Ground-state bootstrap of a double well coupled to a harmonic mode

On the whole of ℝ², with ħ = 1, H = 0.5p_x² + 0.25p_y² + V and
  V = 0.25(x² − 1)² − 0.1x + 0.25(y − x²/4)².
Bound the ground energy E₀ on both sides.

Bounds, including derived ones, are rounded outwards (lower ones down, upper ones up). Widths, growth factors and percentages come from the printed numbers, and keep two significant digits.

Expanded, V = 0.265625x⁴ − 0.125x²y − 0.5x² + 0.25y² − 0.1x + 0.25. The partial derivatives of V are
  V_x = 1.0625x³ − 0.25xy − x − 0.1
  V_y = −0.125x² + 0.5y
Stationarity, ⟨[H, O]⟩ = 0, gives
  O = xp_x: ⟨p_x²⟩ = (85⟨x⁴⟩ − 20⟨x²y⟩ − 80⟨x²⟩ − 8⟨x⟩)/80
  O = yp_y: ⟨p_y²⟩ = −0.25⟨x²y⟩ + ⟨y²⟩
  O = p_x: (85⟨x³⟩ − 20⟨xy⟩ − 80⟨x⟩ − 8)/80 = 0
  O = p_y: −0.125⟨x²⟩ + 0.5⟨y⟩ = 0
So E₀ = ⟨ε⟩, with ε = 0.796875x⁴ − 0.3125x²y − x² + 0.5y² − 0.15x + 0.25.

Every state has ⟨O†O⟩ ≥ 0, and the ground state also has ⟨O†[H, O]⟩ ≥ 0, as O cannot lower its energy. For O = ∂_x + W, with a polynomial W, these are ⟨P⟩ ≥ 0 and ⟨N⟩ ≥ 0, where
  P = xV_x + W² − W_x, N = ½V_xx − 2WV_x + 0.5W_x² + 0.25W_y², and likewise in the other variables, with their own ⟨p²⟩ from above as the first term of P.

From below:
  O = ∂_x − 0.1 + 0.4x + 0.1x²: P₁ = 1.0725x⁴ + 0.08x³ − 0.25x²y − 0.86x² − 0.38x − 0.39
  O = ∂_y + 0.9y − 0.2x²: P₂ = 0.04x⁴ − 0.61x²y + 1.81y² − 0.9
  ε − 0.5P₁ − 0.25P₂ = 0.250625x⁴ − 0.04x³ − 0.035x²y − 0.57x² + 0.0475y² + 0.04x + 0.67
This equals 0.32 + vᵀGv, where the positive pivots of G's Gaussian elimination show that it is a sum of squares:
  v = (y, x², x, 1), G = [0.0475, −0.0175, 0, 0; −0.0175, 0.250625, −0.02, −0.29; 0, −0.02, 0.01, 0.02; 0, −0.29, 0.02, 0.35], pivots ≈ 0.048, 0.24, 0.0084, 0.0039
Hence E₀ ≥ 0.32.

From above:
  O = ∂_x + 1.8x: N₃ = −3.825x⁴ + 0.9x²y + 5.19375x² + 0.36x − 0.125y + 1.12
  O = ∂_y + y: N₄ = 0.25x²y − y² + 0.5
  −ε − 0.22N₃ − 0.51N₄ − 0.06V_x − 0.01V_y = 0.044625x⁴ − 0.06375x³ − 0.013x²y − 0.141375x² + 0.015xy + 0.01y² + 0.1308x + 0.0225y − 0.7454
This equals −0.92 + vᵀGv:
  v = (y, x², x, 1), G = [0.01, −0.0065, 0.0075, 0.01125; −0.0065, 0.044625, −0.031875, −0.085; 0.0075, −0.031875, 0.028625, 0.0654; 0.01125, −0.085, 0.0654, 0.1746], pivots ≈ 0.010, 0.040, 0.0050, 0.0074
Hence E₀ ≤ 0.92.

Give weight 1 to x and weight 2 to y and each momentum. Both conditions, for all O up to a total weight, and stationarity, for products of two such O, form a semidefinite program in the moments. Its least and greatest ⟨H⟩ bound E₀, and its duals are checked exactly. The width between the bounds is relative to the zero-point energy, E₀ − min V ≈ 0.749.

constraints | free moments | lower | upper | width | seconds
⟨V⟩ with position moments only | 8 | −0.1024 | none | — | 0.01
weight 2, without ⟨O†[H, O]⟩ ≥ 0 | 6 | 0.362 | none | — | 0.02
weight 2 (6 operators) | 7 | 0.362 | 0.865 | 0.67 | 0.03
weight 3 (10 operators) | 15 | 0.6382 | 0.718 | 0.11 | 0.05
weight 4 (20 operators) | 24 | 0.646300 | 0.646363 | 8.4×10⁻⁵ | 0.1
weight 5 (30 operators) | 42 | 0.64631454 | 0.646314748 | 2.8×10⁻⁷ | 0.4

Trial states give E₀ ≤ 0.6484 (Hartree product) and E₀ ≤ 0.64631470 (44 oscillator states a variable). The bootstrap's upper bound passes the first at weight 4.

With constraints left out at weight 4, each bound's distance from the opposite end of the best interval, [0.64631454, 0.64631470], grows by the factor in brackets:

restriction | lower | upper
momenta appear in no product | 0.634 (×840) | 0.851 (×4200)
⟨O†[H, O]⟩ ≥ 0 only to weight 3, stationarity kept | 0.6444 (×130) | 0.714 (×1400)
⟨O†O⟩ only to weight 3 | 0.6452 (×76) | 0.658 (×240)
no O of weight 4 acts on x | 0.6384 (×540) | 0.718 (×1500)
no O of weight 4 acts on y | 0.646246 (×4.7) | 0.6551 (×180)

The same constraints bound other means. The further columns are uncertified.

mean of | certified at weight 4 | a loose optimum at weight 2, without ⟨O†[H, O]⟩ ≥ 0 | Hartree product state
x | [0.17531, 0.17578] | 0.038 | 0.17
y | [0.16854, 0.16859] | 0.29 | 0.17
x² | [0.67418, 0.67434] | 1.18 | 0.67
y² | [0.53333, 0.53335] | 0.59 | 0.53
xy | [0.04254, 0.04261] | 0.024 | 0.029
x⁴ | [1.09905, 1.09935] | 1.39 | 1.09
p_x² | [0.43947, 0.43962] | 0.21 | 0.44

The covariance of x and y is in [0.01290, 0.01307], so they are correlated. A Gaussian with variances 0.56 and 0.5, centred at (0.13, 0.14), gives E₀ ≤ 0.6817, above the best upper bound by 4.7% of the zero-point energy. The harmonic approximation min V + ½Σω, with min V ≈ −0.1024 and ω ≈ 0.484, 1.562, gives 0.9206, which is provably too high.